Testing a local energy with a kink for a quartic-plus-sextic potential on the line

(a) A particle on the line has H = −d²/dx² + V with V = 2x⁶ − x⁴/4 (ħ²/2m = 1). E₀ is its lowest energy. It is claimed that ξ = exp(|x|/4 − 7x²/10) has Hξ/ξ ≥ C = 1 for x ≠ 0, and hence that E₀ ≥ C. Check the argument and its conclusion.
(b) As in (a), with V = 9x⁶ − x⁴/4, ξ = exp(|x|/4 − x²) and C = 23/16.

Bounds are rounded outwards (lower ones down, upper ones up). Gaps and percentages come from the rounded numbers as printed.

(a) The ground state has no node, so work among even states. By symmetry all formulas are written for x > 0.

With W = −ξ′/ξ = 7x/5 − 1/4 and U = V + W′ − W²,
  W′ = 7/5 and W² = 49x²/25 − 7x/10 + 1/16
  U = 2x⁶ − x⁴/4 − 49x²/25 + 7x/10 + 107/80
  U − 1 = 2x⁶ − x⁴/4 − 49x²/25 + 7x/10 + 27/80 = (x − 3/4)²(2x⁴ + 3x³ + 2048x²/675 + 128x/45 + 3/5) + 491x⁴/5400 + 23x³/1200 ≥ 0
so the premise is right. But W jumps from 1/4 to −1/4 at the origin, which adds −(1/2)δ(x) to U. The argument proves only H + (1/2)δ(x) ≥ 1.

For real W(x), integrating ‖ψ′ + Wψ‖² by parts gives H = A†A + U, with A = d/dx + W and U = V + W′ − W² (W(0) = 0 leaves no boundary term). As A†A ≥ 0, E₀ ≥ inf U, and a number lies under U if the difference can be written with no negative term. With W = bx³ + ax, U = (2 − b²)x⁶ − (2ab + 1/4)x⁴ + (3b − a²)x² + a, and inf U is largest near a = 1.23 and b = 0.796. For W = 9x³/10 + 6x/5,
  W′ = 27x²/10 + 6/5 and W² = 81x⁶/100 + 54x⁴/25 + 36x²/25
  U = 119x⁶/100 − 241x⁴/100 + 63x²/50 + 6/5
  U − 6/5 = 119x⁶/100 − 241x⁴/100 + 63x²/50 = (119/100)x²(x² − 241/238)² + 379x²/9520 ≥ 0
so E₀ ≥ 6/5 = 1.2. That exceeds C, so the conclusion happens to be true.

Upper bound. The mean energy of any trial state is at least E₀. The state ψ = e^(−ax²/2) has ⟨xⁿ⁺²⟩/⟨xⁿ⟩ = (n + 1)/(2a), and kinetic energy a/2. So ⟨H⟩ = a/2 + 15/(4a³) − 3/(16a²), which has a minimum near a = 2.14, and a = 2 gives E₀ ≤ 1 + 15/32 − 3/64 = 91/64 < 1.422.

A more flexible state does better. Take ψ = (1 + 3x²/2)φ with φ = e^(−7x²/4), so that ψ′/φ = −21x³/4 − x/2. Averaging over the normalized φ², ⟨xⁿ⁺²⟩/⟨xⁿ⟩ = (n + 1)/7, so ⟨x²⟩ = 1/7, ⟨x⁴⟩ = 3/49, ⟨x⁶⟩ = 15/343, ⟨x⁸⟩ = 15/343 and ⟨x¹⁰⟩ = 135/2401. Then
  norm = ⟨9x⁴/4 + 3x² + 1⟩ = 27/196 + 3/7 + 1 = 307/196
  kinetic = ⟨441x⁶/16 + 21x⁴/4 + x²/4⟩ = 135/112 + 9/28 + 1/28 = 25/16
  potential = ⟨9x¹⁰/2 + 87x⁸/16 + 5x⁶/4 − x⁴/4⟩ = 1215/4802 + 1305/5488 + 75/1372 − 3/196 = 20367/38416
and E₀ ≤ (25/16 + 20367/38416)/(307/196) = 20098/15043 < 1.337.

So 1.200 ≤ E₀ ≤ 1.337, a gap of 10% of the zero-point energy (1.32). Numerically (uncertified) E₀ ≈ 1.3173. On the same scale the lower bound misses it by 8.9%, and the upper bounds 1.422 and 1.337 by 7.9% and 1.5%. C = 1 lies below the numerical E₀ by 24% of that scale.

(b) With W = −ξ′/ξ = 2x − 1/4 and U = V + W′ − W²,
  W′ = 2 and W² = 4x² − x + 1/16
  U = 9x⁶ − x⁴/4 − 4x² + x + 31/16
  U − 23/16 = 9x⁶ − x⁴/4 − 4x² + x + 1/2 = (x − 3/5)²(9x⁴ + 54x³/5 + 947x²/100 + 200x/27 + 25/18) + 463x³/6750 + 227x²/2500 ≥ 0
so the premise is right. But W jumps from 1/4 to −1/4 at the origin, which adds −(1/2)δ(x) to U. The argument proves only H + (1/2)δ(x) ≥ 23/16.

With W = bx³ + ax, U = (9 − b²)x⁶ − (2ab + 1/4)x⁴ + (3b − a²)x² + a, and inf U is largest near a = 1.84 and b = 1.72. For W = 5x³/3 + 11x/6,
  W′ = 5x² + 11/6 and W² = 25x⁶/9 + 55x⁴/9 + 121x²/36
  U = 56x⁶/9 − 229x⁴/36 + 59x²/36 + 11/6
  U − 11/6 = 56x⁶/9 − 229x⁴/36 + 59x²/36 = (56/9)x²(x² − 229/448)² + 47x²/3584 ≥ 0
so E₀ ≥ 11/6 > 1.833. That exceeds C, so the conclusion happens to be true.

Upper bound. The state ψ = e^(−ax²/2) has ⟨xⁿ⁺²⟩/⟨xⁿ⟩ = (n + 1)/(2a), and kinetic energy a/2. So ⟨H⟩ = a/2 + 135/(8a³) − 3/(16a²), which has a minimum near a = 3.15, and a = 3 gives E₀ ≤ 3/2 + 5/8 − 1/48 = 101/48 < 2.105.

A more flexible state does better. Take ψ = (1 + 2x²)φ with φ = e^(−5x²/2), so that ψ′/φ = −10x³ − x. Averaging over the normalized φ², ⟨xⁿ⁺²⟩/⟨xⁿ⟩ = (n + 1)/10, so ⟨x²⟩ = 1/10, ⟨x⁴⟩ = 3/100, ⟨x⁶⟩ = 3/200, ⟨x⁸⟩ = 21/2000 and ⟨x¹⁰⟩ = 189/20000. Then
  norm = ⟨4x⁴ + 4x² + 1⟩ = 3/25 + 2/5 + 1 = 38/25
  kinetic = ⟨100x⁶ + 20x⁴ + x²⟩ = 3/2 + 3/5 + 1/10 = 11/5
  potential = ⟨36x¹⁰ + 35x⁸ + 8x⁶ − x⁴/4⟩ = 1701/5000 + 147/400 + 3/25 − 3/400 = 4101/5000
and E₀ ≤ (11/5 + 4101/5000)/(38/25) = 15101/7600 < 1.987.

So 1.833 ≤ E₀ ≤ 1.987, a gap of 7.9% of the zero-point energy (1.96). Numerically (uncertified) E₀ ≈ 1.9624. On the same scale the lower bound misses it by 6.6%, and the upper bounds 2.105 and 1.987 by 7.3% and 1.3%. C = 1.4375 lies below the numerical E₀ by 27% of that scale.